Bound states of a network with six attractive vertices and two leads

The wires are EG, GH, HK of length 1; AD, BD, DE, EF, HJ of length 2; AB, AC, FI, HI, JL of length 3. Half-infinite leads start at C and D. A continuous ψ has the energy ∫ψ′² + Σαψ(vertex)², with α = −1 at A and B; α = −1/2 at C, I, K and L; α = 0 at H; α = 1 at D, E, F and J; α = 3 at G. Count the levels λ = −κ² below the continuum, and bound them.

Bounds on λ and κ are rounded outwards (lower ones down, upper ones up), and for the supersolution κ coth κℓ is rounded down and κ/sinh κℓ up. Percentages and factors come from the printed bounds, and are rounded up.

For given vertex values, named after the vertices, the least energy is approached with ψ linear on the wires and nearly constant on the leads:

A²/6 − B²/6 − C²/6 + 5D²/2 + 3E² + 11F²/6 + 5G² + 17H²/6 + I²/6 + 11J²/6 + K²/2 − L²/6 − 2AB/3 − 2AC/3 − AD − BD − DE − EF − 2EG − 2FI/3 − 2GH − 2HI/3 − HJ − 2HK − 2JL/3
= −(1/6)(C + 2A)² + (1/2)(K − 2H)² − (1/6)(L + 2J)² + (5/2)(J − H/5)² + (5/6)(A − 2B/5 − 3D/5)² − (3/10)(B + 7D/3)² + (23/6)(D − 3E/23)² + (135/46)(E − 23F/135 − 46G/135)² + (236/135)(F − 23G/236 − 45I/236)² + (3287/708)(G − 708H/3287 − 23I/3287)² + (25537/49305)(H − 16780I/25537)² − (6167/51074)I².

With four negative squares, there are exactly four negative levels.

Cutting every wire at its midpoint lowers all levels, and forcing ψ = 0 at a vertex's neighbours raises the lowest. Either way, each attractive vertex is left at the centre of a star, whose κ solves one equation.

vertex | cut star | pinned star
A | κ[tanh(κ) + 2 tanh(3κ/2)] = 1, κ ≤ 0.544 | unbound: Σ1/ℓ = 7/6 ≥ 1
B | κ[tanh(κ) + tanh(3κ/2)] = 1, κ ≤ 0.714 | κ[coth(2κ) + coth(3κ)] = 1, κ ≥ 0.323
C | κ[1 + tanh(3κ/2)] = 1/2, κ ≤ 0.341 | κ[1 + coth(3κ)] = 1/2, κ ≥ 0.145
I | κ[2 tanh(3κ/2)] = 1/2, κ ≤ 0.436 | unbound: Σ1/ℓ = 2/3 ≥ 1/2
K | κ[tanh(κ/2)] = 1/2, κ ≤ 1.044 | unbound: Σ1/ℓ = 1 ≥ 1/2
L | κ[tanh(3κ/2)] = 1/2, κ ≤ 0.661 | κ[coth(3κ)] = 1/2, κ ≥ 0.429

So −1.09 ≤ λ₁ ≤ −0.184.

For given vertex values, the least energy plus κ²∫ψ² is a quadratic form. Its matrix Q has the diagonal α + κ×(leads) + Σκ coth κℓ and the off-diagonals −κ/sinh κℓ. At κ = 0.5, (κ coth κℓ, κ/sinh κℓ) is (1.081, 0.960) for ℓ = 1; (0.656, 0.426) for ℓ = 2; (0.552, 0.235) for ℓ = 3. Rounded down and applied to (10, 20, 5, 4, 1, 1, 1, 2, 2, 1, 4, 5), Q gives

A: 0.760×10 − 0.235×(20 + 5) − 0.426×4 = 0.021
B: 0.208×20 − 0.235×10 − 0.426×4 = 0.106
C: 0.552×5 − 0.235×10 = 0.41
D: 3.468×4 − 0.426×(10 + 20 + 1) = 0.666
E: 3.393×1 − 0.426×(4 + 1) − 0.960×1 = 0.303
F: 2.208×1 − 0.426×1 − 0.235×2 = 1.312
G: 5.162×1 − 0.960×(1 + 2) = 2.282
H: 3.370×2 − 0.960×(1 + 4) − 0.235×2 − 0.426×1 = 1.044
I: 0.604×2 − 0.235×(1 + 2) = 0.503
J: 2.208×1 − 0.426×2 − 0.235×5 = 0.181
K: 0.581×4 − 0.960×2 = 0.404
L: 0.052×5 − 0.235×1 = 0.025

Such a positive vector with no negative row (a supersolution) makes Q positive semidefinite, so λ₁ ≥ −0.25. In general Q has one negative pivot for each level below −κ². Take the pivots from A to L.

At κ = 0.493 they are 0.746, 0.124, 0.419, 0.111, 1.74, 2.09, 4.60, 3.16, 0.548, 2.14, 0.269, 0.020, and at 0.492 the negative one is E's −1.3, so −0.24305 ≤ λ₁ ≤ −0.24206.
At κ = 0.47 they are 0.698, 0.084, 0.327, −2.68, 3.42, 2.11, 4.87, 3.12, 0.511, 2.11, 0.254, 0.00029, and at 0.469 the negative ones are D's −2.9 and L's −0.00056, so −0.22090 ≤ λ₂ ≤ −0.21996.
At κ = 0.213 they are 0.285, −0.434, 0.018, 0.291, 2.27, 1.80, 4.57, 2.72, 0.163, 1.80, 0.044, −0.209, and at 0.212 the negative ones are B's −0.44, D's −0.18 and L's −0.21, so −0.04537 ≤ λ₃ ≤ −0.04494.
At κ = 0.167 they are 0.240, −0.547, −0.066, 4.97, 3.00, 1.80, 4.67, 2.69, 0.125, 1.76, −0.0090, 0.013, and at 0.166 the negative ones are B's −0.55, C's −0.068, K's −0.010 and L's −0.014, so −0.02789 ≤ λ₄ ≤ −0.02755.

Against those upper bounds, κ² of the deepest cut stars overstates the binding energies by at most a factor of 4.6, a factor of 2.4, a factor of 9.8 and a factor of 11, and the supersolution, with κ set just above the numerical ground state's, overstates the first by at most 3.3%.